The head of the 2 ← 0 band of ²⁷Al¹¹B

For the ³Σ⁻ state of ²⁷Al¹¹B, with electron spin ignored, let ρ = r/(2.045 Å) > 0 be the scaled bond length and z = 1 − 1/ρ. At rotational quantum number J, in cm⁻¹,

H_J = 0.5155(−d²/dρ² + J(J + 1)/ρ²) + V, V = 167800z² − 175000z³ − 201000z⁴ − 92000z⁵ + 2200000z⁶.

The constant B = 0.5155 belongs to the reduced mass 7.8189 u. V was fitted to B3LYP/def2-TZVPP energies from 1.76 to 2.58 Å (rms error 3 cm⁻¹ about its unrounded minimum) and made to keep a single well outside that range; the rounded numbers define H_J.

Its eigenvalues are E(v, J), v = 0, 1, …. The R branch has lines R(J) = E(2, J + 1) − E(0, J). Find a J at which they stop rising and turn back, and prove it. All claims are about this model, not about experiment.

Bounds, including derived ones, are rounded outwards (lower ones down, upper ones up). Widths come from the rounded bounds, not all of which are printed.

An uncertified grid solution has rotational constants B₀ = 0.51271 and B₂ = 0.50143. With m = J + 1 the lines are then near 1145.82 + 1.01414m − 0.01128m², highest at J ≈ 44.0. The centrifugal term −4Dm³, with D = 0.5155²/167800 = 1.58×10⁻⁶, moves this to 42.4, and the grid's own lines peak at J = 42. A proof needs opposite signs for

R(42) − R(41) = E(2, 43) − E(2, 42) − E(0, 42) + E(0, 41),
R(43) − R(42) = E(2, 44) − E(2, 43) − E(0, 43) + E(0, 42).

Upper bounds alone decide neither. Sharp lower bounds up to v = 2 need a rough one on v = 3. Sturm's theorem gives V ≥ 110600z² on z < 1. This Kratzer potential has the exact levels 110600·(1 − g/n²), with g = 110600/0.5155 = 214548.982 and n = v + ½ + √(g + (J + ½)²). Hence E(3, 41) ≥ 2513.8 (n = 468.549709), E(3, 42) ≥ 2555.4 (n = 468.640013), E(3, 43) ≥ 2598 (n = 468.732449) and E(3, 44) ≥ 2641.6 (n = 468.827016).

At J = 43, the 3 functions ρ^(558.7 + k) exp(−550ρ), k = 0, 1, 2, have Ritz values θ = 1257.20, 1824.78, 2382.26, rounded up. The residuals (H − θᵢ)φᵢ of the Ritz vectors have the Gram matrix

G ≈ [135.9, −41.66, −1.701; −41.66, 553.7, −151.5; −1.701, −151.5, 1313].

The distances to 2598 are d = 1341, 773.2, 215.7. Lehmann's lower bounds are the eigenvalues of the matrix form of Temple's formula,

θᵢδᵢⱼ − Gᵢⱼ/√(dᵢdⱼ) ≈ [1257.09, 0.04, 0.003; 0.04, 1824.06, 0.37; 0.003, 0.37, 2376.17],

namely E(0, 43) ≥ 1257.09, E(1, 43) ≥ 1824.05 and E(2, 43) ≥ 2376.17.

The table's first two rows take their upper bounds from ρ^558.7 to ρ^560.7, times exp(−550ρ), and each later row adds one power at either end. Widths of enclosures are relative to 2B = 1.031, the spacing of lines near the band's origin. Bounds that are not printed are kept to 7 decimals. Lehmann's times leave out optimizing the Kratzer potential and the exponents.

lower bounds | width of E(0, 43) | width of E(2, 43) | R(42) − R(41) | R(43) − R(42) | time
Kratzer | 5330% | 23900% | [−302, 302] | [−302, 302] | 200 ms
Lehmann, 3 functions | 11% | 591% | [−7, 7] | [−7, 7] | 20 ms
Lehmann, 5 functions | 0.0098% | 577% | [−6, 6] | [−6, 6] | 30 ms
Lehmann, 7 functions | 0.00023% | 1.2% | [−0.003, 0.023] | [−0.028, −0.001] | 30 ms
Lehmann, 9 functions | 9.7×10⁻⁶% | 0.092% | [0.0094, 0.0113] | [−0.0157, −0.0135] | 40 ms
Lehmann, 11 functions | 9.7×10⁻⁶% | 0.0016% | [0.010363, 0.010398] | [−0.014568, −0.014532] | 40 ms

Both signs are first decided with 9 functions. The last row gives

J | E(0, J) | E(2, J + 1) | R(J)
41 | [1170.9310174, 1170.9310175] | [2338.856538, 2338.856555] | [1167.9255205, 1167.9255376]
42 | [1213.5273608, 1213.5273609] | [2381.463262, 2381.463279] | [1167.9359011, 1167.9359182]
43 | [1257.1146010, 1257.1146011] | [2425.035952, 2425.035970] | [1167.9213509, 1167.9213690]

So the R branch of ²⁷Al¹¹B turns back at J = 42, about 22.1 cm⁻¹ above the band's origin. The rigid estimate 44.0 is 2 lines too late, and the corrected one, 42.4, names the right line.

Gaps and ratios use the printed bounds unless stated. Intermediate decimals and uncertified values are each rounded from full precision, but the formula for the lines and both estimates of J use the printed constants.